Tangent bounds for a 2D quantum dot with 14 electrons (9 up, 5 down) at coupling 4

In the 2D continuum and in oscillator units, 14 electrons (9 up, 5 down) have H = Σ (pᵢ² + rᵢ²)/2 + Σ 4/rᵢⱼ, with 91 pairs. Bound the lowest energy E.

Final and intermediate bounds are rounded outwards (lower ones down, upper ones up), with their coefficients rounded in the safe direction. Gaps come from the printed bounds.

1. No repulsion. The shells hold 1, 2, 3, 3 up and 1, 2, 2 down, with 23 quanta in all, so E ≥ 23 + 14 = 37.

2. One tangent. 1/r is convex in r², so 1/r ≥ 3/(2d) − r²/(2d³) for any d > 0, which leaves a solvable oscillator. The sum of rᵢⱼ² is the particle number times the sum of squared distances from the centre of mass, so only the relative modes soften, to a frequency Ω. Here Ω² = 1 − 56/d³ and the constant is 546/d. Filling shells, the relative modes give at least 36Ω. At and near the optimized d:
d = 4: Ω = √(1 − 56/4³) ≥ 0.3535 and E ≥ 1 + 36·0.3535 + 546/4 ≥ 150.22
d = 5: Ω = √(1 − 56/5³) ≥ 0.7429 and E ≥ 1 + 36·0.7429 + 546/5 ≥ 136.94

3. A tangent for each kind of pair. Take d = 3.9 for the 45 ↑↓ pairs, 4.1 for the 36 ↑↑ pairs and 4 for the ten ↓↓ pairs.
The ↑ and ↓ clouds oscillate against each other at √(1 − 56/3.9³) ≥ 0.2365.
Within ↑ there are at least 25 quanta with zero-point motion, at √(1 − 36/4.1³ − 20/3.9³) ≥ 0.3748.
Within ↓ there are at least 10 quanta with zero-point motion, at √(1 − 20/4³ − 36/3.9³) ≥ 0.2839.
E ≥ 1 + 0.2365 + 25·0.3748 + 10·0.2839 + 270/3.9 + 216/4.1 + 60/4 ≥ 150.35.

4. A determinant. Fill the unit oscillator's orbitals, labelled by right and left circular quanta: (0,0) (1,0) (0,1) (2,0) (1,1) (0,2) (3,0) (2,1) (0,3) for spin up; (0,0) (1,0) (0,1) (2,0) (0,2) for spin down. The pair distribution follows from the form factors ⟨a|e^(ik·r)|b⟩, quoted without e^(−x/2), where x = k²/2. Each mode contributes the Laguerre polynomial Lₙ(y) on the diagonal, and the squared modulus (m!/n!)y^(n−m)[Lₘ^(n−m)(y)]² between m < n quanta, with y = x/2.
The diagonal form factors sum to 14 − 23x/2 + 17x²/8 − 5x³/48, whose square is 196 − 322x + 767x²/4 − 1243x³/24 + 1327x⁴/192 − 85x⁵/192 + 25x⁶/2304.
Exchange removes the sum of all squared moduli, 9 + 27x²/4 − 2x³ + 151x⁴/192 − 19x⁵/192 + 25x⁶/2304 (spin up) and 5 + 2x² + x⁴/16 (spin down).
Halving the rest, Σ⟨e^(ik·rᵢⱼ)⟩ = (91 − 161x + 183x²/2 − 1195x³/48 + 97x⁴/32 − 11x⁵/64)e^(−x). By Fourier transformation, xʲe^(−x) adds to ⟨rˢ⟩ the Gaussian's value times (−s/2)(1 − s/2)…(j − 1 − s/2).
In Σ⟨1/rᵢⱼ⟩ the powers of x count as 1, 1/2, 3/4, 15/8, … times √(π/2), which gives (91 − 161/2 + 549/8 − 5975/128 + 10185/512 − 10395/2048)·√(π/2) ≤ 59.235.
No particle can lose a quantum, so the centre of mass is in its ground state, and the relative motion has the oscillator energy 23 + 13 = 36, half of it kinetic.

5. The upper bound. Stretching only the relative coordinates by t gives ⟨H⟩ ≤ 1 + 18/t² + 18t² + 236.94/t. At t = 1.92, E ≤ 195.65.

Result: 150.35 ≤ E ≤ 195.65. Relative to the trial energy's rise above step 1, 158.65, the gaps are 28.6% (one tangent) and 28.6% (tangents by spin). The trial state's pairs have an rms distance of 1.92·√(14·36/91) ≈ 4.52 and a mean 1/r of 0.339, where step 2's tangent at d = 4 credits them with 0.215.

The single tangent and the same determinant at other couplings, with gaps relative to the upper bound's rise above 37:
Coupling 0.8: 65.194 ≤ 1 + 36·√(1 − 11.2/2.8³) + 109.2/2.8 ≤ E ≤ 1 + 18(1.28² + 1/1.28²) + 47.388/1.28 ≤ 78.500, a gap of 32.1%
Coupling 2.4: 111.34 ≤ 1 + 36·√(1 − 33.6/3.5³) + 327.6/3.5 ≤ E ≤ 1 + 18(1.66² + 1/1.66²) + 142.164/1.66 ≤ 142.78, a gap of 29.7%
Coupling 6: 193.06 ≤ 1 + 36·√(1 − 84/4.5³) + 819/4.5 ≤ E ≤ 1 + 18(2.2² + 1/2.2²) + 355.41/2.2 ≤ 253.39, a gap of 27.9%
Coupling 10: 267.5 ≤ 1 + 36·√(1 − 140/5.26³) + 1365/5.26 ≤ E ≤ 1 + 18(2.6² + 1/2.6²) + 592.35/2.6 ≤ 353.2, a gap of 27.1%
Coupling 20: 420.4 ≤ 1 + 36·√(1 − 280/6.6³) + 2730/6.6 ≤ E ≤ 1 + 18(3.2² + 1/3.2²) + 1184.7/3.2 ≤ 557.3, a gap of 26.3%